The best shape of cluster for the t–J model on the fluorite net at n = 2/3

Spin-½ electrons move on an infinite three-dimensional lattice with sites A, B and C in each cell, and the operators c are projected so that no site is doubly occupied. Each cell's bonds, with the far end's cell offset in brackets, are A–B, A–C, A–C(1,0,0), B–A(1,0,0), A–C(0,1,0), B–A(0,1,0), A–C(0,0,1), B–A(0,0,1). Coordination numbers are 8 for A, and 4 for B and C.

  H = Σ_bonds [−t T_ij + J(S_i·S_j − (1/4) n_i n_j)],

with T_ij = Σ_σ (c†_iσ c_jσ + h.c.), n_i = n_i↑ + n_i↓ and S_i the spin at i. Here t = 1 and J = 0.5. There are n = 2/3 electrons per site, or 2 per cell, and e is the ground-state energy per site.

Which of these clusters of five sites gives the highest lower bound on e? Sites are named by position, so B100 is site B of cell (1,0,0).
  (a) A001 B001 A010 B010 A011
  (b) A000 B000 A001 A010 C100
  (c) A000 B000 A001 C010 C100
  (d) A000 B000 A001 C010 C011
  (e) A000 B000 A001 A010 A100
  (f) B000 A001 B001 C011 C101
  (g) A000 B000 A001 C001 C010
  (h) A000 B000 A001 C001 A010

Bounds are rounded outwards (lower ones down, upper ones up). Gaps come from the printed numbers.

Averaging a ground state over the lattice's symmetries keeps its energy and gives equivalent terms equal means. The equivalent sites are B ~ C. So if a cluster operator h has the same total coefficient, for each type of term, as one cell of H − μ Σ n_i, then 3e − 2μ = ⟨h⟩, which is at least the lowest level λ of h over all sectors of particle number and Sᶻ. Each bound has its own best μ, and a cluster's means refer to a mixture of the lowest states of h with the right density. A cell has eight bonds, so with the sites numbered as listed, equal weights are:
cluster | bonds | shape | weight of a bond | of a site (A, B)
(a) | 12 25 34 45 | path | 2 | 1/3, 1
(b) | 12 15 23 24 | tree | 2 | 1/3, 1
(c) | 12 14 15 23 | tree | 2 | 1/2, 2/3
(d) | 12 14 23 35 | path | 2 | 1/2, 2/3
(e) | 12 23 24 25 | star | 2 | 1/4, 2
(f) | 12 23 24 25 | star | 2 | 1, 1/2
(g) | 12 14 15 23 34 | 4-ring, one dangling site | 8/5 | 1/2, 2/3
(h) | 12 14 23 25 34 | 4-ring, one dangling site | 8/5 | 1/3, 1

Upper bounds come from trial states. Uncorrelated sites, filled at random, have energy −4/27. A Fermi sea with one fixed spin direction on each site (a net spin of 0.33 per site) gives e ≤ −0.8472. Separate rods holding 2/3 of the bonds, in matrix-product states of bond dimension 120, give e ≤ −0.9111. A gap is the distance from a lower bound to −0.9111, relative to the energy −4/27 + 0.9111 ≈ 0.7630 gained over the uncorrelated sites.

Each bound is at its best μ. N lists the particle numbers in one optimal mixture, with uncertified probabilities.
cluster | equal weights | optimized weights | gap | N | seconds
(a) | −1.9505 | −1.9192 | 132% | 3 (0.76), 4 (0.24) | 0.1
(b) | −1.8964 | −1.8124 | 118% | 3 (0.74), 4 (0.26) | 0.1
(c) | −1.8873 | −1.8169 | 119% | 3 (0.69), 4 (0.31) | 0.1
(d) | −1.9606 | −1.9185 | 132% | 3 (0.69), 4 (0.31) | <0.1
(e) | −1.6500 | −1.6500 | 97% | 2 (0.35), 4 (0.65) | <0.1
(f) | −1.6659 | −1.6659 | 99% | 2 (0.30), 4 (0.70) | <0.1
(g) | −1.7534 | −1.6857 | 102% | 3 (0.70), 4 (0.30) | 0.1
(h) | −1.7456 | −1.6953 | 103% | 3 (0.83), 4 (0.17) | 0.1

Cluster (e) is best either way. More bonds do not settle it: (g) has 5, against 4 in (e). Reweighting helps (b) most, by 0.0840.

The weights of (a), at μ = 1.43, round to
  h = −2.91(T_12 + T_34)/2 − 5.09(T_25 + T_45)/2 + 1.2(S_1·S_2 + S_3·S_4)/2 + 2.8(S_2·S_5 + S_4·S_5)/2 − 0.78(n_1 n_2 + n_3 n_4)/2 − 0.22(n_2 n_5 + n_4 n_5)/2 − 0.37(n_1 + n_3)/2 − 1.06 n_5 − 2.86(n_2 + n_4)/2.
With 0, 1, 2, … electrons the lowest levels are about 0.00, −5.08, −7.88, −8.618, −8.616, −7.16. The proved minimum gives e ≥ [−8.6181 + 1.43 × 2]/3 ≥ −1.9194. A separate certificate, not shown, has less rounded coefficients, and its own minimum over all particle numbers gives −1.9192.

For (e) the weights, at μ = 1.04, round to
  h = −8(T_12 + T_23 + T_24 + T_25)/4 + 4(S_1·S_2 + S_2·S_3 + S_2·S_4 + S_2·S_5)/4 − (n_1 n_2 + n_2 n_3 + n_2 n_4 + n_2 n_5)/4 − 1.04(n_1 + n_3 + n_4 + n_5)/4 − 2.08 n_2.
The levels are about 0.00, −5.27, −7.028, −6.990, −7.031, −5.62. The proved minimum gives e ≥ [−7.0308 + 1.04 × 2]/3 ≥ −1.6503. A separate certificate with less rounded coefficients gives −1.6500.

The gap 0.7389 of (e) splits among the terms of H by the difference of their uncertified means:
term | coefficient per site | mean in the bound | in the best trial state | part of the gap
T_ij | −8/3 | 0.5067 | 0.2738 | 0.6211
S_i·S_j | 4/3 | −0.1261 | −0.0395 | 0.1155
n_i n_j | −1/3 | 0.3916 | 0.3850 | 0.0022
These approximate parts add up to 0.7388.

Two shapes can share H, each adding its own λ. Pairing (e) with (f) gives −1.6498, and pairing it with (a), (b), (c), (d), (g) or (h) gains nothing at this precision.

Result: −1.6498 ≤ e ≤ −0.9111, a gap of 97%. The lower bound comes from pairing (e) with (f), by a separate certificate that is not shown. The best mean-field energy found, −0.8472, is too high by 0.0639 to 0.8026.

With J set to zero, the optimized bounds become (a) −1.5814, (b) −1.5115, (c) −1.5395, (d) −1.5756, (e) −1.3563, (f) −1.4143, (g) −1.4717 and (h) −1.4405, so the lead is unchanged.